Certifying the spin gap of the anion of pentadienal in the Hubbard model

The neutral parent is C₅H₆O, with the SMILES C=CC=CC=O. Its six heavy atoms, numbered in that order, have one π orbital each, and the five bonds are 1–2–3–4–5–6. The Hamiltonian is H = −t Σ hᵢⱼ + Σ εᵢnᵢ + U Σ nᵢ↑nᵢ↓, where hᵢⱼ = Σσ (c†ᵢσ cⱼσ + h.c.) hops along a bond. Here t = 1 and U = 4, so energies are in units of t. The site energy εᵢ is −1 on oxygen 6, and 0 elsewhere.

For seven π electrons in this finite lattice model, E(S) is the lowest energy with total spin S. Which spin lies lowest, and by how much?

Bounds are rounded outwards (lower ones down, upper ones up). Gaps and percentages come from the rounded numbers.

The Hückel levels are −1.942, −1.497, −0.709, 0.241, 1.136 and 1.771, so seven free electrons leave an open shell, with one in the orbital at 0.241. Atom by atom, the frontier orbital is (0.55, −0.13, −0.52, 0.26, 0.46, −0.37) at 0.241.

S | multiplets | free electrons | E(S) ≤ (numerical eigenvector)
1/2 | 210 | −8.06 | −1.263
3/2 | 84 | −6.21 | −0.394
5/2 | 6 | −2.94 | 1.059

The trial states suggest Δ = E(3/2) − E(1/2) ≈ 0.869, but a positive lower bound on Δ needs a lower bound on E(3/2) above −1.263. We minimize ⟨H⟩ over moments for which ⟨A†B⟩ is a positive semidefinite matrix, and verify the dual solution in interval arithmetic. The sector enters as ⟨A†Z⟩ = 0 for Z = Σnᵢ − 7 and the total Sᶻ − S and S⁺, which annihilate a multiplet's top state. Operators that lead to an impossible sector are set to annihilate the state. Rung 0 draws A and B from 1, cᵢσ, nᵢ, nᵢ↑nᵢ↓, cᵢ↑cᵢ↓ and the spins Sᵢ, and each later rung adds a family, all together with adjoints, spin-rotated images and i ↔ j.

rung | added | moments | seconds | E(1/2) ≥ | E(3/2) ≥ | Δ ≥ | Δ ≤
0 | – | 213 and 213 | 0.2 | −4.048 | −2.208 | −0.945 | 3.654
1 | nᵢ↓cᵢ↑ on the 6 atoms | 303 and 303 | 0.3 | −1.795 | −0.919 | 0.344 | 1.401
2 | Sᶻᵢcⱼ↑ + S⁻ᵢcⱼ↓ on the 5 bonds | 547 and 547 | 0.9 | −1.448 | −0.551 | 0.712 | 1.054
3 | Sᶻᵢcₖ↑ + S⁻ᵢcₖ↓ on the 4 pairs i, k two bonds apart | 851 and 851 | 2.7 | −1.392 | −0.519 | 0.744 | 0.998
4 | c†c and cc on all 15 pairs (the D, Q and G conditions) | 1541 and 1541 | 18 | −1.347 | −0.395 | 0.868 | 0.953
5 | c†ⱼ↓cᵢ↑cᵢ↓ on the 5 bonds | 1869 and 1869 | 22 | −1.326 | −0.395 | 0.868 | 0.932
6 | nᵢcⱼ↑ on the 5 bonds | 2301 and 2301 | 33 | −1.297 | −0.395 | 0.868 | 0.903

Rung 1 is the first to prove Δ > 0, and the last bracket is 4.0% as wide as the expected gap. For the other spins, a certified diagonalization gives E(5/2) ≥ 1.058. So the ground state is a doublet, and these bounds put every other spin at least 0.868 higher. Here the sectors are small enough for verified Cholesky factorizations of H − E. With the numerical eigenvectors they give −1.2631 ≤ E(1/2) ≤ −1.2630 and −0.3945 ≤ E(3/2) ≤ −0.3944, so 0.8685 ≤ Δ ≤ 0.8687. The differences of each rung's two lower bounds, 0.876, 0.897, 0.873, 0.952, 0.931 and 0.902 from rung 1 on, are only estimates. At rung 5, a rotation-invariant mixture with only ⟨S²⟩ ≥ 15/4 has 818 moments and gives E(3/2) ≥ −0.734, a loss of 0.339. Keeping Sᶻ = 3/2 but dropping the condition on S⁺ gives −0.395, with no loss at these digits.

Some uncertified moments at rung 6, beside the trial states', are:

moment | S = 1/2, optimum | S = 1/2, trial | S = 3/2, optimum | S = 3/2, trial
⟨Sᶻ₁⟩ | 0.221 | 0.222 | 0.437 | 0.437
⟨Sᶻ₂⟩ | −0.073 | −0.083 | 0.213 | 0.213
⟨Sᶻ₃⟩ | 0.159 | 0.176 | 0.121 | 0.121
⟨Sᶻ₄⟩ | −0.002 | −0.009 | 0.211 | 0.211
⟨Sᶻ₅⟩ | 0.064 | 0.064 | 0.240 | 0.240
⟨Sᶻ₆⟩ | 0.130 | 0.130 | 0.277 | 0.277
⟨h₁₂⟩ | 1.153 | 1.175 | 0.452 | 0.452
⟨h₂₃⟩ | 0.960 | 0.938 | 0.992 | 0.992
⟨h₃₄⟩ | 1.020 | 1.009 | 0.932 | 0.932
⟨h₄₅⟩ | 1.105 | 1.113 | 0.792 | 0.792
⟨h₅₆⟩ | 1.113 | 1.128 | 0.832 | 0.832
electrons per orbital at −1.497 | 1.835 | 1.840 | 1.843 | 1.843
electrons per orbital at −0.709 | 1.812 | 1.822 | 1.077 | 1.077
electrons per orbital at 0.241 | 1.053 | 1.052 | 1.021 | 1.021
electrons per orbital at 1.136 | 0.253 | 0.247 | 0.970 | 0.971
electrons per orbital at 1.771 | 0.178 | 0.174 | 0.225 | 0.225

For other values of U the first rungs give these lower bounds on Δ.

U | E(1/2) ≤ | E(3/2) ≤ | difference | rung 1 | rung 2 | rung 3 | rung 4 | rung 5 | rung 6
1 | −6.080 | −4.577 | 1.503 | 1.440 | 1.484 | 1.489 | 1.502 | 1.502 | 1.502
2 | −4.307 | −3.070 | 1.237 | 1.015 | 1.171 | 1.186 | 1.236 | 1.236 | 1.236
8 | 3.714 | 4.224 | 0.510 | −0.322 | 0.255 | 0.306 | 0.509 | 0.509 | 0.509
16 | 12.353 | 12.622 | 0.269 | −0.730 | −0.057 | 0.006 | 0.248 | 0.251 | 0.267